Concavity in a coupling for a lattice exciton on an open chain of three sites

The bonds ⟨ij⟩ are 1–2, 2–3. An electron hops with amplitude −t and a hole with −t′. They have energy U on the same site and V on bonded sites. Bound the lowest eigenvalue E(U) over the whole range given, and at its midpoint the ground-state mean O of dH/dU, which is the projector on sharing a site.
  (a) t = 1; t′ = 2; V = −1; −9 ≤ U ≤ −3
  (b) t = 1; t′ = 1; V = −2; −6 ≤ U ≤ −2
  (c) t = 3; t′ = 2; V = −2; −5 ≤ U ≤ −1
  (d) t = 1; t′ = 2; V = −2; −15 ≤ U ≤ −9

Bounds are rounded outwards (lower ones down, upper ones up). Percentages come from the rounded numbers as printed.

(a) Let ψ depend on the particles' sites, in the order named. No off-diagonal element is positive, so by Perron–Frobenius some ground state is nonnegative and has every symmetry. Up to the site permutation (1 3), the amplitudes (with their weights) are ψ₁ on [1,1] (2), ψ₂ on [1,2] (2), ψ₃ on [1,3] (2), ψ₄ on [2,1] (2), ψ₅ on [2,2] (1). The weight w counts the configurations that share an amplitude. H is symmetric for the squared norm Σ wψ², and ⟨H⟩ = Σ wψ(Hψ)/Σ wψ². On the amplitudes, H acts as
  (Hψ)₁ = Uψ₁ − 2ψ₂ − ψ₄
  (Hψ)₂ = −2ψ₁ − ψ₂ − 2ψ₃ − ψ₅
  (Hψ)₃ = −2ψ₂ − ψ₄
  (Hψ)₄ = −ψ₁ − ψ₃ − ψ₄ − 2ψ₅
  (Hψ)₅ = −2ψ₂ − 4ψ₄ + Uψ₅

For any positive ψ, the lowest level is a weighted average of the entry-by-entry ratios Hψ/ψ, as the overlap of ψ with that nonnegative ground state shows. So the least ratio is a lower bound (Barta). Barta's bound at the two ends:
  at U = −9, ψ = (28, 13, 4, 16, 59) gives Hψ = (−294, −136, −42, −166, −621) and E ≥ −621/59 ≥ −10.53
  at U = −3, ψ = (27, 27, 14, 30, 56) gives Hψ = (−165, −165, −84, −183, −342) and E ≥ −55/9 ≥ −6.12
A minimum of linear functions is concave, so in between E lies above the chord through these bounds: E ≥ −3.915 + 0.735U.

The trial state (6, 4, 2, 5, 14) gives
  E ≤ [−156 − 272 − 52 − 410 − 392 + (72 + 196)U]/(72 + 32 + 8 + 50 + 196) = (−1282 + 268U)/358,
so −8.325 ≤ E(−6) ≤ −8.07. The midpoint's ground state is a trial state at both ends, so E(midpoint ± s) ≤ E(midpoint) ± sO. Thus (−6.12 + 8.07)/3 ≤ O ≤ (−8.07 + 10.53)/3, or 0.650 ≤ O ≤ 0.820. Numerically (uncertified) E(−6) ≈ −8.083 and O ≈ 0.747, so the range is 23% of |O|.

(b) Now
  (Hψ)₁ = Uψ₁ − ψ₂ − ψ₄
  (Hψ)₂ = −ψ₁ − 2ψ₂ − ψ₃ − ψ₅
  (Hψ)₃ = −ψ₂ − ψ₄
  (Hψ)₄ = −ψ₁ − ψ₃ − 2ψ₄ − ψ₅
  (Hψ)₅ = −2ψ₂ − 2ψ₄ + Uψ₅

Barta's bound at the two ends:
  at U = −6, ψ = (23, 14, 4, 14, 46) gives Hψ = (−166, −101, −28, −101, −332) and E ≥ −166/23 ≥ −7.22
  at U = −2, ψ = (21, 28, 12, 28, 42) gives Hψ = (−98, −131, −56, −131, −196) and E ≥ −131/28 ≥ −4.68
The chord gives E ≥ −3.41 + 0.635U.

The trial state (7, 6, 2, 6, 14) gives
  E ≤ [−168 − 420 − 48 − 420 − 336 + (98 + 196)U]/(98 + 72 + 8 + 72 + 196) = (−1392 + 294U)/446,
so −5.950 ≤ E(−4) ≤ −5.75. The ends then give (−4.68 + 5.75)/2 ≤ O ≤ (−5.75 + 7.22)/2, or 0.535 ≤ O ≤ 0.735. Numerically E(−4) ≈ −5.759 and O ≈ 0.647, so the range is 31% of |O|.

(c) Now
  (Hψ)₁ = Uψ₁ − 2ψ₂ − 3ψ₄
  (Hψ)₂ = −2ψ₁ − 2ψ₂ − 2ψ₃ − 3ψ₅
  (Hψ)₃ = −2ψ₂ − 3ψ₄
  (Hψ)₄ = −3ψ₁ − 3ψ₃ − 2ψ₄ − 2ψ₅
  (Hψ)₅ = −6ψ₂ − 4ψ₄ + Uψ₅

Barta's bound at the two ends:
  at U = −5, ψ = (27, 30, 14, 28, 55) gives Hψ = (−279, −307, −144, −289, −567) and E ≥ −31/3 ≥ −10.34
  at U = −1, ψ = (26, 39, 23, 39, 52) gives Hψ = (−221, −332, −195, −329, −442) and E ≥ −332/39 ≥ −8.52
The chord gives E ≥ −8.065 + 0.455U.

The trial state (7, 9, 5, 9, 14) gives
  E ≤ [−630 − 1512 − 450 − 1476 − 1260 + (98 + 196)U]/(98 + 162 + 50 + 162 + 196) = (−5328 + 294U)/668,
so −9.430 ≤ E(−3) ≤ −9.29. The ends then give (−8.52 + 9.29)/2 ≤ O ≤ (−9.29 + 10.34)/2, or 0.385 ≤ O ≤ 0.525. Numerically E(−3) ≈ −9.299 and O ≈ 0.453, so the range is 31% of |O|.

(d) Now
  (Hψ)₁ = Uψ₁ − 2ψ₂ − ψ₄
  (Hψ)₂ = −2ψ₁ − 2ψ₂ − 2ψ₃ − ψ₅
  (Hψ)₃ = −2ψ₂ − ψ₄
  (Hψ)₄ = −ψ₁ − ψ₃ − 2ψ₄ − 2ψ₅
  (Hψ)₅ = −2ψ₂ − 4ψ₄ + Uψ₅

Barta's bound at the two ends:
  at U = −15, ψ = (13, 4, 1, 5, 28) gives Hψ = (−208, −64, −13, −80, −448) and E ≥ −16
  at U = −9, ψ = (25, 13, 4, 16, 54) gives Hψ = (−267, −138, −42, −169, −576) and E ≥ −10.68
The chord gives E ≥ −2.71 + 0.886U, with its left end kept and its slope rounded down.

The trial state (7, 3, 1, 3, 15) gives
  E ≤ [−126 − 222 − 18 − 264 − 270 + (98 + 225)U]/(98 + 18 + 2 + 18 + 225) = (−900 + 323U)/361,
so −13.342 ≤ E(−12) ≤ −13.22. The ends then give (−10.68 + 13.22)/3 ≤ O ≤ (−13.22 + 16)/3, or 0.846 ≤ O ≤ 0.927. Numerically E(−12) ≈ −13.251 and O ≈ 0.895, so the range is 9.1% of |O|.